Ground-state phase diagram of the Ising model on the fcc lattice of corners and face centres

The infinite fcc lattice of corners and face centres consists of the integer points (x, y, z) with no odd coordinate (type A) or two (type B), with metric R² = x² + y² + z². Each site has a spin σ = ±1, and H = Σ J σᵢσⱼ, counting each pair once, with couplings labelled by symmetry class.

class | R² | example | pairs per site
1 | 2 | (0,0,0) to (1,1,0), A–B | 3
1′ | 2 | (1,1,0) to (1,0,1), B–B | 3
2″ | 4 | (0,1,1) to (2,1,1), B–B, ends share no class-1 neighbours | 3/4

Bound the ground-state energy per site, E₀, for all real J₁, J₁′ and J₂″.

With spatial averages C = ⟨σᵢσⱼ⟩, the energy per site is E = 3J₁C₁ + 3J₁′C₁′ + (3/4)J₂″C₂″. An inequality that holds in every state of a small cluster can be averaged over all the cluster's symmetry images. That makes it a linear constraint on these moments in any configuration, periodic or not. Below, a, b, c, … are the values on a cluster's sites, in order, and brackets give the classes of their pairs.

On the equilateral triangle a (0,0,0), b (1,1,0), c (1,0,1) [ab, ac in class 1; bc in 1′], ⟨(b+c−a)²⟩ = 3 − 4C₁ + 2C₁′ ≥ 1, as the sum is odd, so L₁ = 1 − 2C₁ + C₁′ ≥ 0.
On the right triangle a (1,1,0), b (0,1,1), c (2,1,1) [ab, ac in 1′; bc in 2″], (b+c−a)² ≥ 1 gives L₂ = 1 − 2C₁′ + C₂″ ≥ 0.
On (1,1,0), (1,0,1), (0,1,1) [all pairs in class 1′], (a+b+c)² ≥ 1 gives L₃ = 1 + 3C₁′ ≥ 0.
On the sites of L₁, (a+b+c)² ≥ 1 gives L₄ = 1 + 2C₁ + C₁′ ≥ 0.
On a (1,1,0), b (1,0,1), c (0,1,1), d (2,1,1), e (1,2,1) [ab, ac, ad, ae, bc, bd, ce, de in 1′; be, cd in 2″], ⟨(a+b+c+d+e)²⟩ = 5 + 16C₁′ + 4C₂″ ≥ 1, so L₅ = 1 + 4C₁′ + C₂″ ≥ 0.

These, with the obvious 1 − C₂″ ≥ 0, enclose a polytope with 8 vertices. As E is linear, its least value at a vertex bounds E₀ from below.

vertex | k with Lₖ = 0 | C₁ | C₁′ | C₂″ | E
I | 1, 2 | 1 | 1 | 1 | (12J₁ + 12J₁′ + 3J₂″)/4
II | 1, 3 | 1/3 | −1/3 | 1 | (4J₁ − 4J₁′ + 3J₂″)/4
III | 3, 4 | −1/3 | −1/3 | 1 | (3J₂″ − 4J₁ − 4J₁′)/4
IV | 2, 4 | −1 | 1 | 1 | (12J₁′ + 3J₂″ − 12J₁)/4
V | 1, 3, 5 | 1/3 | −1/3 | 1/3 | (4J₁ − 4J₁′ + J₂″)/4
VI | 3, 4, 5 | −1/3 | −1/3 | 1/3 | (J₂″ − 4J₁ − 4J₁′)/4
VII | 1, 2, 5 | 1/2 | 0 | −1 | (6J₁ − 3J₂″)/4
VIII | 2, 4, 5 | −1/2 | 0 | −1 | (−6J₁ − 3J₂″)/4

Periodic structures realize these:
I: σ = +1 everywhere.
II: σ = −1 only at (1,1,0), with periods (2,0,0), (0,2,0), (0,0,2) (4-site cell).
III: σ = −1 only where z ≡ 0 mod 2 (4-site cell).
IV: σ = −1 on type A and σ = +1 on type B.
V: σ = −1 only at (0,0,0), (1,1,0), (1,0,1), (0,1,3), with periods (2,0,0), (0,2,0), (0,0,4) (8-site cell).
VI: σ = −1 only at (0,0,0), (0,1,1), (1,1,2), (0,1,3), with periods (2,0,0), (0,2,0), (0,0,4) (8-site cell).
VII: σ = −1 only at (0,0,0), (2,0,0), (1,1,0), (3,1,0), (0,2,0), (1,3,0), (3,3,0), (1,0,1), (3,0,1), (0,1,1), (0,3,1), (0,0,2), (1,0,3), (3,0,3), (0,1,3), (0,3,3), with periods (4,0,0), (0,4,0), (0,0,4) (32-site cell).
VIII: σ = −1 only at (0,0,0), (2,0,0), (2,2,0), (0,1,1), (1,2,1), (3,2,1), (0,3,1), (2,0,2), (1,1,2), (3,1,2), (1,3,2), (3,3,2), (0,1,3), (1,2,3), (3,2,3), (0,3,3), with periods (4,0,0), (0,4,0), (0,0,4) (32-site cell).

As all 8 are realized, the bound is always exact. A realized vertex is a ground state wherever no adjacent vertex (in brackets) is lower, for example:
II: J₁ + 2J₁′ ≥ 0 (I), J₁ ≤ 0 (III), J₂″ ≤ 0 (V).
III: J₁ ≥ 0 (II), 2J₁′ ≥ J₁ (IV), J₂″ ≤ 0 (VI).
IV: J₁ ≥ 0 (I), J₁ ≥ 2J₁′ (III), J₁ ≥ 2J₁′ + J₂″ (VIII).
V: J₂″ ≥ 0 (II), J₁ ≤ 0 (VI), J₁ + 2J₁′ ≥ 2J₂″ (VII).
VI: J₂″ ≥ 0 (III), J₁ ≥ 0 (V), 2J₁′ ≥ J₁ + 2J₂″ (VIII).
VII: J₁ + 2J₁′ + J₂″ ≥ 0 (I), 2J₂″ ≥ J₁ + 2J₁′ (V), J₁ ≤ 0 (VIII).
VIII: 2J₁′ + J₂″ ≥ J₁ (IV), J₁ + 2J₂″ ≥ 2J₁′ (VI), J₁ ≥ 0 (VII).

The last table starts from the box in which each moment has its own range, and admits the Lₖ by cluster size. It counts the region's vertices and those that a structure realizes. The searches whose results were kept took 0.9 s.

inequalities | vertices | realized | relative volume
none | 8 | 2 | 4.66
up to 3 sites | 8 | 6 | 1.10
up to 5 sites | 8 | 8 | 1.00